Rydberg blockade on a 13-site fragment of the face-centred cubic lattice, at detuning Δ = 0.5

Among 13 atoms, the blockaded pairs are the path 5–6–…–9, 1–2, 1–4, 2–4, 3–4, 3–7, 3–8, 4–7, 4–8, 4–9, 5–10, 6–10, 6–11, 7–10, 7–11, 10–11, 10–12, 10–13, 12–13. No such pair may be doubly excited. In units of half the Rabi frequency, H = −Σ σˣᵢ − Δk on the allowed configurations, where k counts excited atoms and Δ = 0.5. Bound the lowest energy E₀.

Bounds, including those on Hψ/ψ, ⟨k⟩ and the cliques' levels, are rounded outwards (lower ones down, upper ones up). Widths come from the printed bounds.

Keeping the blockade only inside the cliques {1,2}, {3,4,7,8}, {5,6}, {9}, {10,12,13}, {11} enlarges the space, which can only lower the energy. Each clique is then a superatom whose drive grows as √size, with lowest level −(0.5 + √(0.25 + 4×4))/2 > −2.266, −(0.5 + √(0.25 + 4×3))/2 = −2, −(0.5 + √(0.25 + 4×2))/2 > −1.687 and −(0.5 + √(0.25 + 4×1))/2 > −1.281, so E₀ ≥ −2.266 − 2 − 2×1.687 − 2×1.281 = −10.202.

Off-diagonal elements are ≤ 0, so E₀ ≥ min Hψ/ψ for any ψ > 0 (Barta). The N(k) configurations with k excitations leave at most F(k) atoms free to be excited. Take ψ = 0.8ᵏ. Then Hψ/ψ (last column) is lowest for an excited set that leaves the most free:
k | N | such a set | its free atoms | F | −k/0.8 − 0.5k − 0.8F ≥
0 | 1 | {} | {1…13} | 13 | −10.4
1 | 13 | {1} | {3,5…13} | 10 | −9.75
2 | 56 | {1,9} | {3,5,6,7,10,11,12,13} | 8 | −9.9
3 | 101 | {1,3,9} | {5,6,10,11,12,13} | 6 | −10.05
4 | 85 | {3,5,9,11} | {1,2,12,13} | 4 | −10.2
5 | 32 | {1,3,5,9,11} | {12,13} | 2 | −10.35
6 | 4 | {1,3,5,9,11,12} | {} | 0 | −10.5
So this ψ gives E₀ ≥ −10.50. From above, ψ = 0.85ᵏ weights the rows by N×0.7225ᵏ ≈ 1, 9.39, 29.2, 38.1, 23.2, 6.30, 0.569. The unrounded weights give ⟨k⟩ ≥ 2.87425, so E₀ ≤ −(0.5 + 2/0.85)⟨k⟩ ≤ −8.20.

Now let ψ be any function of k. Barta gives E₀ ≥ −10.13 if every ratio r(k) = ψ(k+1)/ψ(k) has F(k)r(k) ≤ 10.13 − 0.5k − k/r(k−1). Rounding each down:
  r(0) = 10.13/13 → 0.779
  r(1) = (10.13 − 0.5 − 1/0.779)/10 → 0.834
  r(2) = (10.13 − 1 − 2/0.834)/8 → 0.841
  r(3) = (10.13 − 1.5 − 3/0.841)/6 → 0.843
  r(4) = (10.13 − 2 − 4/0.843)/4 → 0.846
  r(5) = (10.13 − 2.5 − 5/0.846)/2 → 0.859
and finally 10.13 − 3 − 6/0.859 ≈ 0.15 ≥ 0. This is a tridiagonal eigenproblem with squared off-diagonals (k+1)F(k) = 13, 20, 24, 24, 20, 12. Rayleigh's upper bound replaces F(k) by its mean (k+1)N(k+1)/N(k), giving 13, 2²×56/13 ≈ 17.2, 3²×101/56 ≈ 16.2, 4²×85/101 ≈ 13.5, 5²×32/85 ≈ 9.41, 6²×4/32 ≈ 4.50.

Or each excited atom brings its own factor:
atoms | neighbours | factor | true occupation ≈
1, 2, 12, 13 | 1: {2,4} | 0.83 | 0.29
5, 9 | 5: {6,10} | 1.09 | 0.53
3, 11 | 3: {4,7,8} | 1.01 | 0.47
6, 8 | 6: {5,7,10,11} | 0.42 | 0.04
4, 10 | 4: {1,2,3,7,8,9} | 0.24 | 0.01
7 | 7: {3,4,6,8,10,11} | 0.4 | 0.04
Of the 292 configurations, none is worse than the first of these three:
  {4,10} excited, none free: −1 − 2/0.24 ≥ −9.334
  {1,3,9,10} excited, none free: −2 − 1/0.83 − 1/1.01 − 1/1.09 − 1/0.24 ≥ −9.280
  {1,8,10} excited, none free: −1.5 − 1/0.83 − 1/0.42 − 1/0.24 ≥ −9.253
So E₀ ≥ −9.334, against −10.50 with one factor.

Barta's and Rayleigh's bounds, each optimized separately, with parameters counted after symmetry and widths relative to the 5.779 that driving provably gains below −3:
  ψ(k), from the two tridiagonal eigenvalues (6 parameters): [−10.1211, −8.2507], 32%
  a factor per excited atom (6 parameters): [−9.2311, −8.7674], 8.0%
  × a function of k (11 parameters): [−9.0609, −8.7705], 5.0%
  × a factor per free atom (14 parameters): [−8.8311, −8.7787], 0.91%
  × second-neighbour pair factors (24 parameters): [−8.7947, −8.7790], 0.27%
  eigenvector (all 292 configurations): [−8.7791, −8.7790]

Elsewhere ψ(k) gives [−2.83, −2.67] at Δ = −4, [−8.50, −6.97] at Δ = 0, [−16.40, −14.25] at Δ = 2 and [−120.60, −120.22] at Δ = 20. For large Δ the ends approach −6Δ − 12/Δ and −6Δ − 4.50/Δ.